Ground state of a quantum tree with six Dirichlet ends

The wires are BC, NO of length 1; DE, DG, EF, KM, IO of length 2; AB, BD, EH, HI, HJ, IK, KL, MN, AO, AO, MO, NO of length 4. On each, the Hamiltonian is −d²/dx². At an end marked O, ψ = 0. At the vertices A to N, ψ is continuous and its outgoing slopes add up to zero. Bound the lowest level λ₁.

Bounds are rounded outwards (lower ones down, upper ones up), and the tabulated energies are rounded up. Gaps come from the printed bounds.

The total length is 60, and cutting BC, DG, EF, HJ or KL would isolate a part from O, so rearrangement onto an interval with one free end gives λ₁ ≥ π²/14400 ≥ 0.000685.

The torsion function w solves −w″ = 1. Its vertex values, named after the vertices, obey Σ(own − neighbour's)/ℓ = Σℓ/2, summed over a vertex's wires, of lengths ℓ:

3A − B = 24
−A + 6B − 4C − D = 18
−2B + 2C = 1
−B + 5D − 2E − 2G = 16
−2D + 5E − 2F − H = 16
−E + F = 2
−D + G = 2
−E + 3H − I − J = 24
−H + 4I − K = 20
−H + J = 8
−I + 4K − L − 2M = 20
−K + L = 8
−2K + 4M − N = 20
−M + 6N = 18

So (A, B, C, D, E, F, G, H, I, J, K, L, M, N) = (8128, 18576, 18697, 24184, 24568, 25052, 24668, 20496, 8680, 22432, 9384, 11320, 6348, 1784)/242.

wire | ℓ | w, with x from the first end | maximum | ∫w | ∫w²
AB | 4 | 4064/121 + 1548x/121 − x²/2 | 76.76 at B | 226.0 | 13394.9
BC | 1 | 9288/121 + x − x²/2 | 77.26 at C | 77.1 | 5943.5
BD | 4 | 9288/121 + 943x/121 − x²/2 | 99.93 at D | 358.7 | 32350.8
DE | 2 | 12092/121 + 217x/121 − x²/2 | 101.5 at x = 217/121 | 6670/33 | 20427.0
DG | 2 | 12092/121 + 2x − x²/2 | 101.9 at G | 202.5 | 20510.8
EF | 2 | 12284/121 + 2x − x²/2 | 103.52 at F | 205.7 | 21158.6
EH | 4 | 12284/121 − 267x/121 − x²/2 | 101.5 at E | 377.8 | 35772.0
HI | 4 | 10248/121 − 1235x/121 − x²/2 | 84.69 at H | 246.5 | 15981.4
HJ | 4 | 10248/121 + 4x − x²/2 | 92.69 at J | 360.1 | 32442.6
IK | 4 | 4340/121 + 30x/11 − x²/2 | 39.59 at x = 30/11 | 154.6 | 5981.3
KL | 4 | 4692/121 + 4x − x²/2 | 46.78 at L | 176.4 | 7805.6
KM | 2 | 4692/121 − 58x/11 − x²/2 | 38.78 at K | 65.7 | 2182.9
MN | 4 | 3174/121 − 657x/242 − x²/2 | 26.23 at M | 72.5 | 1435.5
AO | 4 | 4064/121 − 774x/121 − x²/2 | 33.59 at A | 72.5 | 1691.8
AO | 4 | 4064/121 − 774x/121 − x²/2 | 33.59 at A | 72.5 | 1691.8
IO | 2 | 4340/121 − 2049x/121 − x²/2 | 35.87 at I | 36.5 | 881.8
MO | 4 | 3174/121 − 1103x/242 − x²/2 | 26.23 at M | 57.8 | 1065.9
NO | 4 | 892/121 + 19x/121 − x²/2 | 7.384 at x = 19/121 | 20.1 | 120.3
NO | 1 | 892/121 − 1663x/242 − x²/2 | 7.372 at N | 3.8 | 18.7

For a positive function, the least value of −w″/w is a lower bound (Barta), so λ₁ ≥ 1/max w ≥ 0.009659. As a trial state, w gives λ₁ ≤ ∫w/∫w² ≈ 2989/220857, at most 0.01354.

Grounding one more vertex (ψ = 0 there) gives a lowest level of at most λ₂. The new torsion function peaks at 87.06 for A, 65.12 for B, 70.14 for C, 44.42 for D, 38.10 for E, 48.75 for F, 56.81 for G, 49 for H, 84 for I, 72.43 for J, 385/4 for K, 100.2 for L, 4294/43 for M and 928/9 for N. With E grounded it has A = 50/3, B = 26, C = 53/2, D = 46/3, F = 2, G = 52/3, H = 6844/269, I = 5080/269, J = 8996/269, K = 8096/269, L = 10248/269, M = 5838/269, N = 1780/269 and peaks at L, so Barta gives λ₂ ≥ 0.0262.

The energy of w is 2989/220857 ≈ 0.013534, and its variance is 60/220857 − 0.013534² ≈ 8.85×10⁻⁵. Temple's bound is 0.013534 − 8.85×10⁻⁵/(0.0262 − 0.013534), so λ₁ ≥ 0.00654, no better than Barta's 0.009659. Each further step solves −v″ = w and replaces w by v. The table gives its energy and variance, and Temple's bound both with λ₂ ≥ 0.0262 and with λ₂ ≥ 0.0403, which an exact count of levels proves.

step | upper | variance | lower, with 0.0262 | with 0.0403 | smaller gap/upper | time so far
1 | 0.013534 | 8.85×10⁻⁵ | 0.00654 | 0.01022 | 24% | <1 ms
2 | 0.0125403 | 2.27×10⁻⁶ | 0.012374 | 0.012458 | 0.66% | 3 ms
3 | 0.01247922 | 1.67×10⁻⁷ | 0.0124670 | 0.0124732 | 0.048% | 6 ms
4 | 0.012474213 | 1.42×10⁻⁸ | 0.01247317 | 0.01247370 | 0.0041% | 10 ms